O(8) quantum rotors on the four-dimensional hypercubic lattice

Each site of the infinite four-dimensional hypercubic lattice has a unit vector n with 8 components, whose squared angular momentum L² has levels l(l + 6). A site has 8 neighbours.
H = ½ Σ L_i² − 2 Σ_⟨ij⟩ n_i·n_j.
Bound the ground-state energy per site, e.

Bounds are rounded outwards (lower ones down, upper ones up). Gaps come from the printed bounds.

Write the coupling as −8n·γn, where the matrix γ has 1/8 on bonds. Then −1 ≤ γ ≤ 1, and dropping L² gives e ≥ −8. Next give each bond the share |γ_ij| of its ends' kinetic energy. Its ground state is rotation invariant, and there it is |γ_ij| times the pendulum L² − 16 cos θ, with cos θ = n_i·n_j, which is tridiagonal on the zonal harmonics C_l, since cos θ C_l = ((l + 6)C_(l+1) + l C_(l−1))/(2l + 6). Its off-diagonal entries are negative, so putting any positive numbers in place of the C_l bounds it by the least ratio of a row's value to its C_l. Successive ratios C_l/C_(l−1) = 0.24, 0.178, 0.138, 0.142, 1, 1, … give at least −3.84. The shares add up to ½ per site, so e ≥ −1.920.

Completing a square gives L_i² ≥ div F_i − F_i² for any tangent field F_i. For a matrix B = b(γ), let F_i be the part of (Bn)_i tangent to the sphere, and s = n_i·(Bn)_i. Then L_i² ≥ 7(B_ii − s) + s² − (Bn)_i², and s² − 7s ≥ −49/4. What is left of H is a quadratic form in unit vectors, which its extreme eigenvalue bounds, so
e ≥ (7/2) tr b − 49/8 − ½ max(b² + 16γ),
with the trace taken per site and the maximum over −1 ≤ γ ≤ 1. Closed walks give tr γ² = 8/8² = 1/8, tr γ⁴ = 168/8⁴ and tr γ⁶ = 5120/8⁶, while tr γ = tr γ³ = tr γ⁵ = 0.
b = 4.3 − 1.86γ has tr b = 4.3 and b² + 16γ = 18.49 + 0.004γ + 3.4596γ² ≤ 21.954, so e ≥ −2.052.
b = 4.2 − 2.03γ − 0.86γ² has tr b = 4.0925 and b² + 16γ = 17.64 − 1.052γ − 3.1031γ² + 3.4916γ³ + 0.7396γ⁴ ≤ 17.718, so e ≥ −0.661.
b = 4.12 − 1.94γ − 0.76γ² − 0.44γ³ has tr b = 4.025 and b² + 16γ = 16.9744 + 0.0144γ − 2.4988γ² − 0.6768γ³ + 2.2848γ⁴ + 0.6688γ⁵ + 0.1936γ⁶ ≤ 16.975, so e ≥ −0.525.
The spherical model's b = √(16 − 16γ) has tr b ≥ 3.9277 by Gauss quadrature, so e ≥ −0.379, which is the spin-wave energy less 49/8.

From above, independent rotors with |ψ|² = exp(κ cos θ) have ⟨cos θ⟩ = m(κ) = I₄(κ)/I₃(κ) and energy (7/8)κm − 8m². At κ = 2.4, m = 0.2807 and e ≤ −0.040. Let h = 16γn. The Jastrow state |ψ|² = exp(½β Σ n·h) has, by parts, the energy ((7/8)β − ½)⟨n·h⟩. Take β = 0.24. Given the neighbours, n·h has the mean |h|m(β|h|). As m(x)/x falls, |h| ≤ 16, and ⟨h²⟩ ≥ 32 by Griffiths' inequality, ⟨n·h⟩ ≥ 2m(3.84) ≥ 0.8236, and e ≤ −0.238. Let |ψ|² be the distribution of the directions of Gaussian vectors, each component with covariance R = (16 + 0.72 − 16γ)^(−1/2). Their correlation ρ ≥ 0.0745 across bonds gives ⟨n_i·n_j⟩ = (1225π/4096)ρ ₂F₁(½, ½; 5; ρ²) ≥ 0.0700. The kinetic energy is ⅛ of the Fisher information under rotations, which forgetting the lengths can't raise. So it is at most 7(R_ii (R⁻¹)_ii − 1) ≤ 0.306, and e ≤ 0.306 − 8 × 0.0700 ≤ −0.254.

The table collects the lower bounds, by the degree of b. Gaps to −0.254 are relative to the best trial state's |e|, 0.254.
method | e ≥ | gap | seconds
single bonds | −1.920 | 656% | –
degree 1 | −2.052 | 708% | 0.006
degree 2 | −0.661 | 160% | 0.01
degree 3 | −0.525 | 107% | 0.01
degree 5 | −0.411 | 62% | 0.02
degree 8 | −0.384 | 51% | 0.07
square root | −0.379 | 49% | 0.09
So −0.379 ≤ e ≤ −0.254. Second-order perturbation theory gives −(4 × 4)/56 ≈ −0.286, which isn't excluded. Spin waves give −8 + 7/2 × 3.928 ≈ 5.75, above a trial state.
The structure factor S(k) averages to n² = 1 over the zone. For k ≠ 0, reflection positivity caps each component's susceptibility at 1/ε, with ε = 16(1 − γ(k)), and its double commutator with H is 7/8. So S(k) ≤ ½√(56/ε), whose average is at most ½√56 × 0.268. That is 1.01, which doesn't prove long-range order.

With the coupling scaled, and the better lower bound's gap relative to the size of the upper bound:
factor | e ≥ (bonds) | e ≥ (square root) | e ≤ | state | gap
1/8 | −0.03561 | −0.00512 | −0.00444 | Jastrow | 15%
1/4 | −0.14080 | −0.02050 | −0.01757 | Jastrow | 17%
1/2 | −0.5408 | −0.0829 | −0.0674 | Jastrow | 23%
2 | −5.97 | −2.69 | −2.07 | product | 30%
4 | −16.25 | −10.64 | −9.78 | product | 8.8%
16 | −92.56 | −79.14 | −77.73 | product | 1.8%